Raising a lower bound a few operators at a time: 5 electrons in 5 orbitals of CrH₅

CrH₅, trigonal bipyramidal at the metal. Bond lengths in Å: Cr–H2, Cr–H3, Cr–H4, Cr–H6 1.65. We keep 5 electrons in 5 localized ROHF/def2-SVP orbitals of the doublet, and freeze the other 24. Filled in the mean field: 1 = σ(H2–Cr–H3), 2 = σ(Cr–H6). Half filled: 3 = s(H2) − s(H3). Empty: 4 = d(Cr) + s(H2) + s(H3) − s(H4), 5 = σ*(Cr–H6).

Let a_p and b_p remove an up and a down electron from orbital p, and E_pq = a_p†a_q + b_p†b_q. Then H = Σ h_pq E_pq + ½ Σ (pq|rs) (E_pq E_rs − δ_qr E_ps) is defined by these rounded integrals, with h_pq = h_qp and (pq|rs) = (qp|rs) = (rs|pq). Any others are set to zero. That can drop small repulsion integrals. With that and the rounding, this H is only a model of the active space. Energies are in millihartree.
h11 = −1886, h22 = −1848, h33 = −1591, h44 = −1483, h55 = −1336, h12 = 15, h14 = 224, h15 = 6, h24 = −16, h25 = −50, h45 = 14
(11|11) = 454, (11|22) = 307, (11|33) = 378, (11|44) = 432, (11|55) = 356, (22|22) = 539, (22|33) = 249, (22|44) = 316, (22|55) = 380, (33|33) = 390, (33|44) = 340, (33|55) = 276, (44|44) = 445, (44|55) = 369, (55|55) = 387
(12|12) = 6, (13|13) = 142, (14|14) = 122, (15|15) = 13, (23|23) = 5, (24|24) = 18, (25|25) = 83, (34|34) = 78, (35|35) = 14, (45|45) = 25
(11|12) = −10, (11|14) = −76, (11|15) = −11, (11|24) = 30, (11|25) = 51, (11|45) = −26, (22|12) = −21, (22|14) = −64, (22|15) = 7, (22|24) = −36, (22|25) = −74, (22|45) = 37, (33|12) = 6, (33|14) = 27, (33|15) = −26, (33|24) = 17, (33|25) = 19, (33|45) = −35, (44|12) = −16, (44|14) = −98, (44|15) = −6, (44|24) = 30, (44|25) = 53, (44|45) = −14, (55|12) = −17, (55|14) = −87, (55|15) = 6, (55|24) = 2, (55|25) = 12, (55|45) = 9
(12|14) = 18, (12|24) = −2, (12|45) = −7, (13|23) = 20, (13|34) = 99, (13|35) = −33, (14|15) = −19, (14|24) = −15, (14|25) = −39, (14|45) = −11, (15|24) = −5, (15|45) = 3, (23|34) = 14, (23|35) = −4, (24|25) = 34, (24|45) = −7, (25|45) = −18, (34|35) = −28

E₀ is the lowest energy of this finite-basis H for 5 electrons with total spin 1/2. ⟨H⟩ is linear in the moments γ_pq = ⟨E_pq⟩ and Γ(pq|rs) = ⟨E_pq E_rs⟩ − δ_qr γ_ps, the spin-free one- and two-electron reduced density matrices (RDMs). As H is real, we can take the state to be real, with γ_pq = γ_qp and Γ(pq|rs) = Γ(rs|pq) = Γ(qp|sr). Minimizing ⟨H⟩ over all values of the moments that meet a chosen set of necessary conditions is a semidefinite program, and gives a lower bound (the variational 2-RDM method, or bootstrap).

Our operators are the excitations E_pq, the triplet excitations M_pq = √6 b_p†a_q, the singlet pairs S_pq = b_q a_p + b_p a_q, the triplet pairs T_pq = √6 a_q a_p, the hole pairs S† and T†, and c_p = √2 a_p and c†. The square roots only clear fractions. Averaging a state over all directions of its spin leaves γ and Γ unchanged, so we always do so, for trial states too. Then γ and Γ determine the averages of our operators' products. Normal ordering gives
⟨E_pq†E_rs⟩ = δ_pr γ_qs + Γ(qp|rs)
⟨S_pq†S_rs⟩ = Γ(pr|qs) + Γ(ps|qr)
⟨T_pq†T_rs⟩ = Γ(pr|qs) − Γ(ps|qr)
For holes, add 2δ_pq w_rs + 2δ_rs w_pq − δ_ps w_rq − δ_rq w_ps to each Γ(pq|rs), where w = δ − γ.

The N-representability conditions that we impose are:
- Sum rules, two for the number of electrons and one for the total spin: Σ γ_pp = 5, Σ_r Γ(pq|rr) = 4γ_pq and Σ Γ(pq|qp) = −4.
- Box bounds: 0 ≤ γ_pp ≤ 2, 0 ≤ Γ(pp|qq) ≤ 4, and any other γ is within ±1 and Γ within ±2.
- ⟨A†A⟩ ≥ 0 for each single operator A above.
- The square O†O has ⟨O†O⟩ ≥ 0 for every real combination O of the operators in a chosen basis, so that their moment matrix ⟨A†B⟩ is positive semidefinite. It has a block for each type of operator, and the constant 1 counts as type E. Complete blocks give the P (S, T), Q (S†, T†) and G (E, M) conditions.

This H is small enough to diagonalize, so we do that first. To make a trial state, we take the main kets of the exact lowest state, and optimize and round their amplitudes. This trial state, which we don't normalize, gives an upper bound. In its kets, pq creates the singlet pair a_p†b_q† + a_q†b_p†, pp creates a_p†b_p†, and a lone p creates a_p†.
ψ = 100|11 22 3⟩ − 18|22 44 3⟩ + 13|22 34 1⟩ − 9|13 22 4⟩ − 7|11 55 3⟩ − 3|11 45 3⟩ + 3|13 22 5⟩ − 3|22 35 1⟩ + 3|22 45 3⟩ − 2|11 44 3⟩ − 2|12 44 3⟩ + 2|14 25 3⟩ + 2|44 55 3⟩ − |12 45 3⟩ + |13 55 4⟩
Its energy is U ≈ −5813.853, and its correlation energy, counted from its first ket, is 71. The orbitals hold 1.86, 1.98, 1.00, 0.13 and 0.02 electrons, each rounded separately. By the gap we mean U minus the lower bound, and by a gain or loss a rise or fall of the lower bound. We also solve with complete blocks beforehand, and use that bound and E₀ to judge our progress and decide when to stop.

We start from 15 operators, and add 27 by a quick search that, after each solve, takes the candidate with the highest estimated gain per operator. That gives this basis:
Complete blocks: S†
Block E: 1, E14, E24, E25, E33, E34, E35, E41, E45, E52, E55
Block S: S11, S15, S24, S33, S44, S45, S55
Block T: all but T13, T23, T34 and T35
Block T†: T14†, T24†, T45†
The bound is then −5874.2.

At each step we look for single operators or small groups that would rule out the current minimizer, and shortlist them, mainly by cheap estimates that use ψ. We try each candidate by solving again, and keep the one that raises the bound most per operator. Those that we show or work through are picked afterwards: the winner, and a sample that favours large gains and violations. Choices are made before rounding, and ties or very near ties are broken arbitrarily. Gains, losses and computed bounds follow from the rounded gaps, so a very small gain or loss shows as zero. Moments, matrix entries, weights and other diagnostics are each rounded from unrounded values, so they can disagree in the last digits, or show as zero when small. Numbers are computed in floating point unless they are called proved. Proved bounds are rounded outwards, and the windows between them come from the printed numbers, as do percentages. By the minimizer we mean the optimal moments, taken near their analytic centre if they aren't unique.

The dual solution is a certificate: it writes ⟨H⟩ as the bound plus nonnegative terms, such as weighted squares. A term's slack is its value in ψ, so the slacks add up to the gap and show where the bound, or ψ, falls short. In a tight certificate, an operator's square can therefore have a large weight only if the operator nearly annihilates ψ. A certificate's split into squares isn't unique, so squares that we quote in different places can come from different splits. If a square averages to −v at the minimizer, forcing it up to zero should raise the bound by about kv²/2, where k is its stiffness. A new operator often gains more than that, since it allows other squares too. One extra solve gives the stiffness of every square: 1/k = gᵀ(∇²Φ)⁻¹g, where g is the gradient of that average with respect to the independent moments, and Φ = −μ Σ log det is the interior-point solver's barrier, summed over the blocks and scalar inequalities, at the central path's point with μ = gap/200.

Step 1. The gap is 60.3. We try 27 candidates, and show 9.
The off-diagonal moments that lower the minimizer's energy most, relative to ψ, are Γ(14|44) = 0.31 (0.01 in ψ; coefficient −196 in ⟨H⟩, counting every term with this moment), Γ(22|25) = 0.16 (0.00 in ψ; coefficient −148 in ⟨H⟩), Γ(14|25) = 0.28 (0.09 in ψ; coefficient −78 in ⟨H⟩) and Γ(34|34) = −0.16 (0.00 in ψ; coefficient 78 in ⟨H⟩).
add | lowest eigenvector of the enlarged matrix | eigenvalue −v | eigenvector's square in ψ | k | kv²/2 | gain
E12 | 0.7 E45 − 0.3 E12 + 0.3 E55 + 0.3 + … | −0.035 | 0.057 | 470 | 0.3 | 1.3
E22 | 0.7 E14 + 0.4 E22 − 0.3 E33 − 0.4 + … | −0.22 | 0.050 | 110 | 2.7 | 7.8
E22, E44 | 0.7 E14 − 0.5 E44 + 0.3 E22 + 0.2 E41 + … | −0.42 | 0.10 | 35 | 3.1 | 8.4
E54 | 0.6 E14 − 0.6 E54 + 0.3 E24 − 0.3 E45 + … | −0.073 | 0.048 | 310 | 0.8 | 1.8
M14, M15, M44 | 0.7 M44 + 0.6 M14 + 0.3 M15 | −0.88 | 0.19 | 13 | 5.0 | 6.8
M14, M44 | 0.8 M44 + 0.6 M14 | −0.76 | 0.24 | 10 | 2.9 | 2.7
S14 | 0.7 S14 − 0.6 S44 − 0.3 S45 + 0.2 S55 + … | −0.63 | 0.018 | 31 | 6.2 | 12.6
T12† | 0.7 T12† − 0.7 T24† − 0.1 T14† + … | −0.61 | 0.021 | 14 | 2.6 | 4.0
T25† | 0.7 T25† + 0.7 T24† + 0.3 T14† − 0.06 T45† | −0.12 | 0.041 | 120 | 0.9 | 2.1
We keep S14. Since S14 takes an electron from the nearly empty orbital 4, it nearly annihilates ψ, and its square averages to only 0.0090 there. The new certificate has S14 in the square of S14 − 0.46 S15 − 0.34 S45 − 0.17 S44 + …, with weight 51, and its cross terms with S14 supply −35 of the coefficient −196 of Γ(14|44) in ⟨H⟩.

Step 2. The gap is 47.7. We try 27 candidates, and show 7.
Terms with most slack, taking at most one from each block: the square of S34 with weight 66 has 9; the square of S13† + 0.52 S34† + 0.18 S23† − 0.17 S35† with weight 189 has 9.
(a) The minimizer has Γ(34|43) = −0.13 (0.01 in ψ; coefficient 78 in ⟨H⟩), Γ(14|33) = −0.13 (−0.03 in ψ; coefficient 54 in ⟨H⟩), Γ(13|34) = −0.43 (−0.34 in ψ; coefficient 198 in ⟨H⟩), Γ(11|33) = 1.91, Γ(13|31) = −0.79 and Γ(33|44) = 0.13. For O = S34 + 0.4 S13,
⟨O†O⟩ = [Γ(33|44) + Γ(34|43)] + 0.16[Γ(11|33) + Γ(13|31)] + 0.8[Γ(13|34) + Γ(14|33)] = 0.00 + 0.18 − 0.45 = −0.27, against 0.009 in ψ.
Adding S13 and S34 would give the enlarged matrix the lowest eigenvalue −0.23, whose eigenvector's square has stiffness 580, which suggests a gain of 15. They gain 16.8, though neither helps alone.
(b) The minimizer has γ14 = −0.13 (−0.03 in ψ; coefficient 448 in ⟨H⟩), γ11 = 1.87 and γ44 = 0.13. For O = E34 + 0.4 E31,
⟨O†O⟩ = [γ44 + Γ(34|43)] + 0.16[γ11 + Γ(13|31)] + 0.8[γ14 + Γ(13|34)] = 0.00 + 0.17 − 0.45 = −0.28, against 0.009 in ψ.
Adding E31 would give eigenvalue −0.25 and stiffness 270, so we expect 8.4. It gains 10.3.
Gains from other candidates: E11 → 0.2; E44 → 1.2; M13, M23 and M43 → 2.0; S12 → 0.5; S13, S34 and S35 → 22.8.
We keep E31, which moves an electron from σ(H2–Cr–H3) to s(H2) − s(H3). To see why E34 and E31 go together, note that E34|22 34 1⟩ = −2 E31|11 22 3⟩ and E34|13 22 4⟩ = E31|11 22 3⟩. In ψ, |22 34 1⟩, |13 22 4⟩ and |11 22 3⟩ have amplitudes 13, −9 and 100, so they cancel in E34 + 0.35 E31. Its square averages to 0.0084 in ψ, against 0.14 for E34 alone. The new certificate has E31 in the square of E34 + 0.4 E31 − 0.16 E35, with weight 67, and its cross terms with E31 supply 53 of the coefficient 198 of Γ(13|34) in ⟨H⟩.

Step 3. The gap is 37.4. We try 25 candidates, and show 10.
(a) The minimizer has Γ(15|33) = 0.34 (0.00 in ψ; coefficient −52 in ⟨H⟩), γ22 = 1.90, γ33 = 1.05, γ55 = 0.09, Γ(15|22) = −0.03, Γ(15|51) = −0.05, Γ(22|22) = 1.86, Γ(22|33) = 1.97 and Γ(33|33) = 0.16. For O = E15 − 0.8 E33 + 0.4 E22,
⟨O†O⟩ = [γ55 + Γ(15|51)] + 0.64[γ33 + Γ(33|33)] + 0.16[γ22 + Γ(22|22)] − 1.6Γ(15|33) + 0.8Γ(15|22) − 0.64Γ(22|33) = 0.04 + 0.77 + 0.60 − 0.54 − 0.02 − 1.26 = −0.41, against 0.008 in ψ.
Adding E15 and E22 would give eigenvalue −0.28 and stiffness 69, so we expect 2.7. They gain 10.1, and separately they gain 5.6 and 4.8.
(b) The minimizer has γ15 = 0.09. For O = E15 − 0.7 E33 + 0.5,
⟨O†O⟩ = [γ55 + Γ(15|51)] + 0.49[γ33 + Γ(33|33)] + 0.25 − 1.4Γ(15|33) + γ15 − 0.7γ33 = 0.04 + 0.59 + 0.25 − 0.48 + 0.09 − 0.74 = −0.25, against 0.043 in ψ.
Adding E15 would give eigenvalue −0.17 and stiffness 190, so we expect 2.7. It gains 5.6.
(c) The minimizer has Γ(33|44) = 0 (0.13 in ψ), Γ(11|33) = 1.97, Γ(13|31) = −0.96, Γ(13|34) = −0.30, Γ(14|33) = −0.06 and Γ(34|43) = 0. For O = S34 + 0.3 S13,
⟨O†O⟩ = [Γ(33|44) + Γ(34|43)] + 0.09[Γ(11|33) + Γ(13|31)] + 0.6[Γ(13|34) + Γ(14|33)] = 0.000 + 0.091 − 0.216 = −0.125, against 0.013 in ψ.
Adding S13 and S34 would give eigenvalue −0.12 and stiffness 1600, so we expect 12. They gain 7.5, though neither helps alone.
Gains from other candidates: E22 → 4.8; E54 → 3.0; S12 → 0.6; S25 → 1.9; T12† → 1.9; T12† and T25† → 4.8; T25† → 0.6.
We keep E15, which moves an electron from σ*(Cr–H6) to σ(H2–Cr–H3). Note that E15|22 45 3⟩ = E41|11 22 3⟩. These kets have amplitudes 3 and 100 in ψ, so they cancel in E15 − 0.03 E41. Its square averages to 0.0010 in ψ, against 0.0027 for E15 alone. The new certificate has E15 in the square of E45 + 0.73 E15 − 0.63 E24 − 0.61 E33 − 0.04 E41 + …, with weight 31, and its cross terms with E15 supply −28 of the coefficient −52 of Γ(15|33) in ⟨H⟩.

Step 4. The gap is 31.8. We try 24 candidates, and show 7.
Slack in each block or other part of the certificate, leaving out any that rounds to zero: box bounds 1.9, single operators 5.9, E 9.4, S 2.9, S† 7.6, T 3.7, T† 0.4.
Off the diagonal, the energy is lowered most by Γ(22|25) = 0.11 (0.00 in ψ; coefficient −148 in ⟨H⟩), γ14 = −0.061 (−0.029 in ψ; coefficient 448 in ⟨H⟩) and Γ(13|31) = −0.96 (−0.87 in ψ; coefficient 142 in ⟨H⟩).
The minimizer has Γ(24|45) = 0.123 (0.00 in ψ; coefficient −14 in ⟨H⟩), γ44 = 0.142, Γ(24|42) = −0.12 and Γ(45|54) = −0.03. For O = E24 − 0.7 E54,
⟨O†O⟩ = [γ44 + Γ(24|42)] + 0.49[γ44 + Γ(45|54)] − 1.4Γ(24|45) = 0.022 + 0.055 − 0.172 = −0.095, against 0.069 in ψ.
Adding E54 would give eigenvalue −0.087 and stiffness 380, so we expect 1.4. It gains 1.9.
Other candidates:
add | eigenvector | −v | in ψ | k | kv²/2 | gain
E11 | 0.6 E14 − 0.5 E55 + 0.4 E25 − 0.2 E11 + … | −0.010 | 0.017 | 1900 | 0.1 | 0.3
E22 | 0.5 E45 − 0.4 E25 + 0.4 E22 − 0.4 + … | −0.059 | 0.022 | 590 | 1.0 | 4.5
E22, E44 | 0.5 E25 − 0.4 E55 + 0.4 E44 + 0.3 E33 + … | −0.12 | 0.062 | 300 | 2.2 | 5.8
E42 | 0.6 E45 − 0.6 E25 + 0.4 E14 − 0.2 E42 + … | −0.040 | 0.061 | 1700 | 1.4 | 2.6
E53 | 0.8 E34 + 0.6 E35 + 0.2 E31 − 0.06 E53 | −0.0038 | 0.014 | 2900 | <0.1 | 0.1
T12† | 0.7 T12† − 0.5 T14† − 0.5 T24† + … | −0.16 | 0.045 | 49 | 0.6 | 1.0
We keep E22, which counts the electrons in σ(Cr–H6).

Step 5. The gap is 27.25. We try 23 candidates, and show 8.
Terms with most slack: the square of E25 − 0.51 E14 + 0.34 E24 + 0.8 + … with weight 112 has 5; the square of S34 with weight 24 has 3.5.
The minimizer has Γ(13|31) = −0.99 (−0.87 in ψ; coefficient 142 in ⟨H⟩) and Γ(13|43) = −0.033 (0.000 in ψ; coefficient 198 in ⟨H⟩). For A = E13, B = E34, C = E31 and D = E43,
⟨A†A⟩ = γ33 + Γ(13|31) = 0.063
⟨A†B⟩ = Γ(13|43) = −0.033, ⟨B†B⟩ = γ44 + Γ(34|43) = 0.123
⟨A†C⟩ = Γ(13|13) = 0.00, ⟨B†C⟩ = γ14 + Γ(13|34) = −0.32, ⟨C†C⟩ = γ11 + Γ(13|31) = 0.86
⟨A†D⟩ = Γ(13|34) = −0.26, ⟨B†D⟩ = Γ(34|34) = −0.07, ⟨C†D⟩ = Γ(13|43) = −0.03, ⟨D†D⟩ = γ33 + Γ(34|43) = 1.05
So O = A + B + 0.4C + 0.3D has ⟨O†O⟩ = −0.11, against 0.024 in ψ.
Adding E13 and E43 would give eigenvalue −0.064 and stiffness 2200, so we expect 4.5. They gain 5.97, and separately they gain 1.30 and 0.69.
Other candidates:
add | eigenvector | −v | in ψ | k | kv²/2 | gain
E13, E32, E43 | 0.6 E34 + 0.6 E13 − 0.4 E35 + 0.3 E31 + … | −0.077 | 0.024 | 1500 | 4.4 | 7.16
E21 | 0.6 E24 − 0.5 E45 − 0.3 E21 − 0.3 E25 + … | −0.013 | 0.014 | 780 | 0.07 | 0.41
E42 | 0.6 E45 − 0.5 E25 + 0.4 E14 − 0.1 E42 + … | −0.024 | 0.039 | 3200 | 0.92 | 2.46
E44 | 0.5 E55 − 0.5 E44 − 0.4 E25 − 0.4 E33 + … | −0.043 | 0.050 | 450 | 0.42 | 1.26
S13, S23, S34 | S34 + 0.3 S13 + 0.1 S23 | −0.13 | 0.027 | 1000 | 8.5 | 8.21
S13, S34 | S34 + 0.3 S13 | −0.11 | 0.010 | 1800 | 11 | 7.36
T12† | 0.8 T12† − 0.5 T14† − 0.3 T24† + … | −0.055 | 0.040 | 130 | 0.20 | 0.62
We keep S13 and S34. Note that S34|22 34 1⟩ = −2 S13|11 22 3⟩ and S34|13 22 4⟩ = S13|11 22 3⟩. In ψ, |22 34 1⟩, |13 22 4⟩ and |11 22 3⟩ have amplitudes 13, −9 and 100, so they cancel in S34 + 0.35 S13. Its square averages to 0.0084 in ψ, against 0.14 for S34 alone. The new certificate has S13 in the square of S34 + 0.32 S13, with weight 110, and its cross terms with S13 supply 70 of the coefficient 198 of Γ(13|34) in ⟨H⟩.

Step 6. The gap is 19.89. We try 27 candidates.
Slack by part: E 6.7, S 4.1, S† 6.9, T 2.2.
Off the diagonal, the energy is lowered most by Γ(22|25) = 0.09 (0.00 in ψ; coefficient −148 in ⟨H⟩), Γ(14|14) = −0.41 (−0.32 in ψ; coefficient 122 in ⟨H⟩), Γ(25|25) = −0.23 (−0.14 in ψ; coefficient 83 in ⟨H⟩) and γ25 = 0.07 (0.00 in ψ; coefficient −100 in ⟨H⟩).
As a check, we then solve for each operator not yet in block E, with these gains: E11 → 0.47; E12 → 1.42; E13 → 0.02; E21 → 0.27; E23 → 0.01; E32 → 0.81; E42 → 2.82; E43 → 0.01; E44 → 0.47; E51 → 0.32; E53 → 0.00; E54 → 0.54.
And for each not yet in block S: S12 → 0.57; S22 → 1.15; S23 → 0.85; S25 → 0.18; S35 → 0.43.
And for each not yet in block T†: T12† → 0.00; T13† → 0.00; T15† → 0.00; T23† → 0.00; T25† → 0.01; T34† → 0.00; T35† → 0.00.
The best of these is also the best of our candidates. We keep E42.

Step 7. The gap is 17.07. We try 24 candidates, and show 10.
(a) The minimizer has Γ(12|54) = 0.065 (0.02 in ψ; coefficient −14 in ⟨H⟩), Γ(45|54) = −0.030 (0.003 in ψ; coefficient 25 in ⟨H⟩), γ22 = 1.95, γ55 = 0.044 and Γ(12|21) = −1.84. For O = E45 − 0.5 E12,
⟨O†O⟩ = [γ55 + Γ(45|54)] + 0.25[γ22 + Γ(12|21)] − Γ(12|54) = 0.014 + 0.028 − 0.065 = −0.023, against 0.037 in ψ.
Adding E12 would give eigenvalue −0.028 and stiffness 1100, so we expect 0.43. It gains 1.37.
(b) The minimizer has Γ(25|25) = −0.233 (−0.14 in ψ; coefficient 83 in ⟨H⟩), Γ(25|45) = 0.024 (0.000 in ψ; coefficient −36 in ⟨H⟩), Γ(22|22) = 1.93, Γ(22|24) = −0.06, Γ(22|44) = 0.18, Γ(24|42) = −0.11 and Γ(55|55) = 0.018. For O = S55 − 0.3 S24 + 0.1 S22,
⟨O†O⟩ = 2Γ(55|55) + 0.09[Γ(22|44) + Γ(24|42)] + 0.02Γ(22|22) − 1.2Γ(25|45) + 0.4Γ(25|25) − 0.12Γ(22|24) = 0.036 + 0.006 + 0.039 − 0.029 − 0.093 + 0.007 = −0.034, against 0.016 in ψ.
Adding S22 would give eigenvalue −0.049 and stiffness 720, so we expect 0.86. It gains 0.80.
(c) The minimizer has γ12 = 0.029 (0.007 in ψ; coefficient 30 in ⟨H⟩) and Γ(14|41) = −0.01 (−0.07 in ψ; coefficient 122 in ⟨H⟩). For A = T14†, B = T24† and C = T15†,
⟨A†A⟩ = 6 − 3γ11 − 3γ44 + Γ(11|44) − Γ(14|41) = 0.030
⟨A†B⟩ = −3γ12 + Γ(12|44) − Γ(14|42) = −0.026, ⟨B†B⟩ = 6 − 3γ22 − 3γ44 + Γ(22|44) − Γ(24|42) = 0.096
⟨A†C⟩ = −3γ45 + Γ(11|45) − Γ(14|51) = 0.067, ⟨B†C⟩ = Γ(12|54) − Γ(14|52) = 0.131, ⟨C†C⟩ = 6 − 3γ11 − 3γ55 + Γ(11|55) − Γ(15|51) = 0.31
So O = A + 0.8B − 0.5C has ⟨O†O⟩ = −0.044, against 0.20 in ψ.
Adding T15† would give eigenvalue −0.027 and stiffness 200, so we expect 0.07. It gains 0.08.
Gains from other candidates: E32 → 0.53; E54 → 0.44; M14, M33 and M41 → 0.13; S23 → 0.74; S25 → 0.09; T12† and T25† → 0.01; T13†, T23† and T34† → 0.05.
We keep E12, which moves an electron from σ(Cr–H6) to σ(H2–Cr–H3).

Step 8. The gap is 15.70. We try 26 candidates, and show 8.
(a) The minimizer has Γ(23|34) = −0.12 (0.00 in ψ; coefficient 28 in ⟨H⟩) and Γ(33|44) = 0.101 (0.132 in ψ). For A = S34, B = S13 and C = S23,
⟨A†A⟩ = Γ(33|44) + Γ(34|43) = 0.099
⟨A†B⟩ = Γ(13|34) + Γ(14|33) = −0.311, ⟨B†B⟩ = Γ(11|33) + Γ(13|31) = 0.97
⟨A†C⟩ = Γ(23|34) + Γ(24|33) = −0.174, ⟨B†C⟩ = Γ(12|33) + Γ(13|32) = 0.06, ⟨C†C⟩ = Γ(22|33) + Γ(23|32) = 0.98
So O = A + 0.3B + 0.2C has ⟨O†O⟩ = −0.024, against 0.054 in ψ.
Adding S23 would give eigenvalue −0.022 and stiffness 1100, so we expect 0.27. It gains 0.78.
(b) The minimizer has γ55 = 0.047 (0.020 in ψ) and γ12 = 0.023 (0.007 in ψ; coefficient 30 in ⟨H⟩). For A = T25† and B = T15†,
⟨A†A⟩ = 6 − 3γ22 − 3γ55 + Γ(22|55) − Γ(25|52) = 0.015
⟨A†B⟩ = −3γ12 + Γ(12|55) − Γ(15|52) = −0.100, ⟨B†B⟩ = 6 − 3γ11 − 3γ55 + Γ(11|55) − Γ(15|51) = 0.33
So O = A + 0.3B has ⟨O†O⟩ = −0.015, against 0.030 in ψ.
Adding T15† and T25† would give eigenvalue −0.024 and stiffness 140, so we expect 0.04. They gain 0.04, and separately they gain 0.00 and 0.01.
Gains from other candidates: E32 → 0.54; E54 → 0.80; M13, M23 and M43 → 0.16; S22 → 0.62; T12†, T15† and T25† → 0.07; T25† → 0.01.
We keep E54.

Step 9. The gap is 14.90. We try 24 candidates, and show 7.
Slack by part: E 6.2, S 2.6, S† 5.7, T 0.4.
Off the diagonal, the energy is lowered most by Γ(22|25) = 0.07 (0.00 in ψ; coefficient −148 in ⟨H⟩), Γ(14|14) = −0.41 (−0.32 in ψ; coefficient 122 in ⟨H⟩) and Γ(25|25) = −0.25 (−0.14 in ψ; coefficient 83 in ⟨H⟩).
add | eigenvector | −v | in ψ | k | kv²/2 | gain
E11 | 0.8 E45 + 0.3 E25 − 0.3 E24 − 0.2 E11 + … | −0.0062 | 0.012 | 5000 | 0.10 | 0.63
E32 | 0.8 E34 − 0.5 E35 + 0.3 E31 + 0.2 E32 | −0.030 | 0.039 | 730 | 0.33 | 0.63
S12 | 0.7 S44 − 0.5 S14 + 0.5 S45 − 0.09 S12 + … | −0.014 | 0.014 | 1700 | 0.17 | 0.40
S22 | 0.9 S55 + 0.3 S45 + 0.2 S44 + 0.1 S22 + … | −0.064 | 0.016 | 250 | 0.51 | 0.49
S23 | 0.9 S34 + 0.3 S13 + 0.2 S23 | −0.024 | 0.036 | 1100 | 0.32 | 0.92
S25 | 0.7 S55 + 0.4 S45 + 0.4 S25 − 0.3 S33 + … | −0.010 | 0.018 | 390 | 0.02 | 0.06
T12†, T15† | 0.8 T12† − 0.4 T24† − 0.3 T14† + 0.2 T15† + … | −0.010 | 0.025 | 190 | 0.01 | 0.00
We keep S23, which takes a singlet pair from σ(Cr–H6) and s(H2) − s(H3). The new certificate has S23 in the square of S34 + 0.31 S13 + 0.05 S23, with weight 119, and its cross terms with S23 supply 11 of the coefficient 28 of Γ(23|34) in ⟨H⟩.

Step 10. The gap is 13.98. We try 23 candidates, and show 8.
(a) The minimizer has Γ(25|25) = −0.24 (−0.14 in ψ; coefficient 83 in ⟨H⟩), Γ(22|22) = 1.96 and Γ(55|55) = 0.006. For O = S55 + 0.1 S22,
⟨O†O⟩ = 2Γ(55|55) + 0.02Γ(22|22) + 0.4Γ(25|25) = 0.012 + 0.039 − 0.096 = −0.045, against 0.0046 in ψ.
Adding S22 would give eigenvalue −0.065 and stiffness 230, so we expect 0.49. It gains 0.45.
(b) The minimizer has Γ(35|53) = −0.029 (−0.005 in ψ; coefficient 14 in ⟨H⟩) and γ25 = 0.05 (0.00 in ψ; coefficient −100 in ⟨H⟩). For A = E35, B = E31 and C = E32,
⟨A†A⟩ = γ55 + Γ(35|53) = 0.0099
⟨A†B⟩ = γ15 + Γ(13|35) = 0.093, ⟨B†B⟩ = γ11 + Γ(13|31) = 0.93
⟨A†C⟩ = γ25 + Γ(23|35) = 0.083, ⟨B†C⟩ = γ12 + Γ(13|32) = 0.02, ⟨C†C⟩ = γ22 + Γ(23|32) = 0.95
So O = A − 0.1B − 0.1C has ⟨O†O⟩ = −0.0061, against 0.017 in ψ.
Adding E32 would give eigenvalue −0.0091 and stiffness 2700, so we expect 0.11. It gains 0.30.
(c) The minimizer has Γ(33|45) = 0.004 (−0.021 in ψ; coefficient −70 in ⟨H⟩) and Γ(35|53) = −0.029 (−0.005 in ψ; coefficient 14 in ⟨H⟩). For A = S35, B = S34 and C = S13,
⟨A†A⟩ = Γ(33|55) + Γ(35|53) = 0.000
⟨A†B⟩ = Γ(33|45) + Γ(34|53) = −0.011, ⟨B†B⟩ = Γ(33|44) + Γ(34|43) = 0.100
⟨A†C⟩ = Γ(13|35) + Γ(15|33) = 0.097, ⟨B†C⟩ = Γ(13|34) + Γ(14|33) = −0.31, ⟨C†C⟩ = Γ(11|33) + Γ(13|31) = 0.97
So O = A − 0.7B − 0.3C has ⟨O†O⟩ = −0.037, against 0.0091 in ψ.
Adding S35 would give eigenvalue −0.030 and stiffness 930, so we expect 0.42. It gains 0.79.
Gains from other candidates: E44 → 0.55; M25, M42 and M52 → 0.23; M25, M45 and M52 → 0.16; S12 → 0.20; T12† and T15† → 0.01.
We keep S35, which takes a singlet pair from s(H2) − s(H3) and σ*(Cr–H6). Since S35 takes an electron from the nearly empty σ*(Cr–H6), it nearly annihilates ψ, and its square averages to only 0.015 there. The new certificate has S35 in the square of S34 − 0.54 S35 + 0.38 S13 + 0.06 S23, with weight 74, and its cross terms with S35 supply −30 of the coefficient −66 of Γ(13|35) in ⟨H⟩.

Step 11. The gap is 13.19. We try 24 candidates, and show 9.
Terms with most slack: the square of E25 − 0.66 E14 − 0.44 E22 + 1.13 + … with weight 111 has 2.7; the square of S13† + 0.29 S34† − 0.17 S23† − 0.09 S35† with weight 161 has 1.6.
add | eigenvector | −v | in ψ | k | kv²/2 | gain
E11 | 0.9 E45 − 0.2 E12 − 0.2 E11 + 0.2 E33 + … | −0.010 | 0.012 | 3700 | 0.19 | 0.67
E21 | 0.5 E14 − 0.5 E24 + 0.5 E25 + 0.4 E21 + … | −0.0048 | 0.0090 | 2500 | 0.03 | 0.12
E44 | 0.9 E45 − 0.3 E12 + 0.2 E44 − 0.2 E55 + … | −0.012 | 0.017 | 5500 | 0.40 | 0.67
M14, M33, M41 | M14 − 0.2 M41 − 0.2 M33 | −0.035 | 0.045 | 370 | 0.23 | 0.31
M22, M45 | 0.9 M22 + 0.3 M45 | −0.0079 | 0.012 | 240 | 0.01 | 0.03
S12 | 0.7 S44 + 0.6 S45 − 0.3 S55 − 0.08 S12 + … | −0.012 | 0.0058 | 1500 | 0.11 | 0.21
S22 | 0.9 S55 + 0.3 S45 + 0.2 S44 + 0.1 S22 + … | −0.052 | 0.013 | 460 | 0.62 | 0.57
S25 | 0.5 S15 − 0.5 S55 − 0.5 S25 + 0.3 S33 + … | −0.0055 | 0.016 | 420 | 0.01 | 0.03
T12†, T15†, T25† | 0.7 T14† − 0.4 T25† − 0.3 T15† + 0.3 T24† + … | −0.0085 | 0.094 | 200 | 0.01 | 0.01
We keep E11, which counts the electrons in σ(H2–Cr–H3). The new certificate has E11 in the square of E45 − 0.58 E14 − 0.22 E11 + 1.63 + …, with weight 59.

Step 12. The gap is 12.52. We try 24 candidates, and show 8.
add | eigenvector | −v | in ψ | k | kv²/2 | gain
E21 | 0.6 E14 − 0.5 E24 + 0.4 E21 + 0.3 E25 + … | −0.0050 | 0.0068 | 3300 | 0.04 | 0.17
E51 | 0.8 E14 − 0.4 E15 − 0.2 E24 − 0.06 E51 + … | −0.0056 | 0.0088 | 6200 | 0.10 | 0.35
M15, M25, M52 | 0.9 M25 + 0.3 M15 − 0.1 M52 | −0.026 | 0.021 | 300 | 0.10 | 0.10
M22, M25, M52 | 0.8 M25 + 0.5 M22 − 0.09 M52 | −0.028 | 0.010 | 270 | 0.11 | 0.13
M25, M42, M52 | M25 − 0.1 M52 − 0.05 M42 | −0.031 | 0.019 | 320 | 0.15 | 0.17
M25, M52 | M25 − 0.1 M52 | −0.019 | 0.022 | 300 | 0.05 | 0.06
S22 | 0.9 S55 + 0.2 S45 + 0.1 S44 + 0.1 S22 + … | −0.049 | 0.015 | 400 | 0.48 | 0.41
T15†, T25† | 0.8 T25† − 0.5 T14† + 0.3 T15† − 0.2 T24† | −0.0035 | 0.066 | 300 | <0.01 | 0.00
We keep S22, which takes a singlet pair from σ(Cr–H6). Note that S55|11 55 3⟩ = S22|11 22 3⟩. These kets have amplitudes −7 and 100 in ψ, so they cancel in S55 + 0.07 S22. Its square averages to 0.00077 in ψ, against 0.020 for S55 alone. The new certificate has S22 in the square of S55 + 0.36 S45 + 0.23 S44 + 0.14 S22 + …, with weight 13.

Step 13. The gap is 12.11. We try 11 candidates, and show 7.
add | eigenvector | −v | in ψ | k | kv²/2 | gain
E21 | 0.6 E21 − 0.5 E24 + 0.4 E14 + 0.3 E25 + … | −0.0072 | 0.0093 | 1900 | 0.05 | 0.21
E51 | 0.9 E14 − 0.3 E15 − 0.3 E24 − 0.05 E51 + … | −0.0054 | 0.0088 | 7600 | 0.11 | 0.41
M11, M45, M55 | 0.7 M11 − 0.6 M55 − 0.4 M45 | −0.0034 | 0.12 | 340 | <0.01 | 0.01
M14, M33, M41 | M14 − 0.2 M41 − 0.2 M33 | −0.037 | 0.044 | 360 | 0.25 | 0.28
S12 | 0.7 S44 + 0.6 S45 − 0.2 S14 − 0.08 S12 + … | −0.010 | 0.0045 | 1500 | 0.08 | 0.11
S25 | 0.7 S15 − 0.6 S25 − 0.3 S55 − 0.3 S45 + … | −0.0061 | 0.010 | 1300 | 0.02 | 0.13
T25† | 0.9 T25† + 0.4 T24† + 0.2 T14† + … | −0.0054 | 0.0080 | 310 | <0.01 | 0.01
We keep E51, which moves an electron from σ(H2–Cr–H3) to σ*(Cr–H6).

Step 14. The gap is 11.70. We try 14 candidates, and show 4.
Gains from some candidates: E21 → 0.15; M14, M15, M33 and M41 → 0.87; S12 → 0.16; S25 → 0.11.
A larger group can help where its members can't. So when progress is slow, we may also add many of a block's operators at once, and repeatedly drop those that the certificate needs least. Of the groups along the way that are small enough for one step (never over 14) and keep over 15% of the gain that the pruning starts with, we take the one that gains most per operator. Blocks that are hardly violated or lack fewer than four operators are left out. A dash means that the operators added gain too little to be worth pruning, or that pruning left no such group.
block | lowest eigenvalue if complete | missing operators | gain from all | group left by pruning | its gain | per operator
E | −0.0047 | 7 | 0.22 | – | – | –
M | −0.10 | 25 | 3.08 | M14, M15, M24, M33, M41, M51 | 1.46 | 0.24
T† | −0.0093 | 7 | 0.03 | – | – | –
We keep M14, M15, M24, M33, M41 and M51.

Step 15. The gap is 10.24. We try 26 candidates, and show 6.
Off the diagonal, the energy is lowered most by Γ(14|14) = −0.40 (−0.32 in ψ; coefficient 122 in ⟨H⟩), Γ(13|31) = −0.93 (−0.87 in ψ; coefficient 142 in ⟨H⟩) and Γ(22|25) = 0.04 (0.00 in ψ; coefficient −148 in ⟨H⟩).
add | eigenvector | −v | in ψ | k | kv²/2 | gain
E21 | 0.6 E33 − 0.6 E21 + 0.3 E24 − 0.2 E25 + … | −0.016 | 0.010 | 640 | 0.08 | 0.27
M11 | 0.7 M14 + 0.7 M24 − 0.3 M15 − 0.1 M11 + … | −0.0032 | 0.016 | 2700 | 0.01 | 0.07
M25, M42, M52 | 0.8 M25 − 0.6 M14 + 0.2 M24 + 0.1 M41 + … | −0.057 | 0.030 | 140 | 0.23 | 0.58
M52 | 0.9 M24 − 0.4 M14 + 0.2 M15 − 0.05 M52 + … | −0.013 | 0.023 | 430 | 0.04 | 0.06
S12 | 0.8 S45 + 0.6 S44 + 0.2 S33 − 0.1 S12 + … | −0.019 | 0.0093 | 880 | 0.16 | 0.14
T25† | 0.9 T25† + 0.4 T24† + 0.06 T14† + … | −0.014 | 0.0025 | 330 | 0.03 | 0.14
We keep E21, which moves an electron from σ(H2–Cr–H3) to σ(Cr–H6).

In tables, O combines the new operators, and perhaps some already in the basis, so that its square has a negative average at the minimizer.

Steps 16 to 20, showing only what we keep:
step | gap | add | O | ⟨O†O⟩ | in ψ | gain
16 | 9.97 | S12 | S45 + 0.2 S44 − 0.1 S12 + 0.05 S22 | −0.017 | 0.0078 | 0.24
17 | 9.73 | M44 | M14 − 0.6 M15 − 0.3 M44 − 0.21 M41 − 0.2 M33 + 0.04 M51 | −0.0039 | 0.042 | 0.19
18 | 9.54 | M25, M42, M52 | M25 − 0.3 M14 + 0.1 M41 − 0.1 M52 − 0.05 M42 | −0.031 | 0.028 | 0.50
19 | 9.04 | S25 | S14 − 0.5 S25 − 0.1 S44 | −0.0048 | 0.010 | 0.16
20 | 8.88 | M22, M45, M54, M55 | M55 + 0.9 M22 + 0.8 M45 + 0.3 M54 | −0.039 | 0.019 | 0.53

At steps 18 and 20 we also tried adding many operators at once and pruning them, but got no better small group. With 31 operators added, the bound is −5822.20 and the gap is 8.35. We stop here, because little is left to gain in this way.

To judge what completing one block would gain, we can add up kv²/2 over the negative eigenvectors that it would have at the last minimizer:
block | lowest eigenvalue | Σ kv²/2 | gain
E | −0.012 | 0.15 | 0.51
M | −0.0060 | 0.08 | 0.23
T | 0 | 0 | 0.00
T† | 0.011 | 0 | 0.00
Completing every block, which gives all of P, Q and G, would leave a gap of 7.64. Adding the T1 and T2 conditions as well, ⟨O†O + OO†⟩ ≥ 0 for every cubic O, would leave 1.546.

The sum-of-squares certificate for the conditions that we chose, rounded to rational numbers and verified in exact arithmetic, proves E₀ ≥ −5822.21. These are some of its main squares:
weight | operator | slack
190 | E25 − 0.47 E22 − 0.34 E55 + 1.05 + … | 1.3
160 | S13† + 0.31 S34† + 0.12 S23† − 0.09 S35† | 1.0
100 | S34 − 0.41 S35 + 0.37 S13 + 0.04 S23 | 1.0
80 | E14 + 0.51 E33 + 0.27 E22 − 1 + … | 0.5
34 | M14 − 0.41 M15 − 0.34 M44 + 0.29 M45 + … | 1.6
16 | S44 + 0.85 S33 − 0.6 S45 + 0.41 S55 + … | 0.1
Note that S13†|13 22 4⟩ = 2 S34†|11 22 3⟩ and S13†|22 34 1⟩ = −S34†|11 22 3⟩. In ψ, |13 22 4⟩, |22 34 1⟩ and |11 22 3⟩ have amplitudes −9, 13 and 100, so they cancel in S13† + 0.31 S34†. Its square averages to 0.014 in ψ, against 0.13 for S13† alone.

With the trial state, we have proved −5822.21 ≤ E₀ ≤ −5813.85, a window of 8.36, or 12% of ψ's correlation energy. Our earlier diagonalization gave E₀ ≈ −5814.93, so the lower bound is off by 7.28 and the upper by 1.08.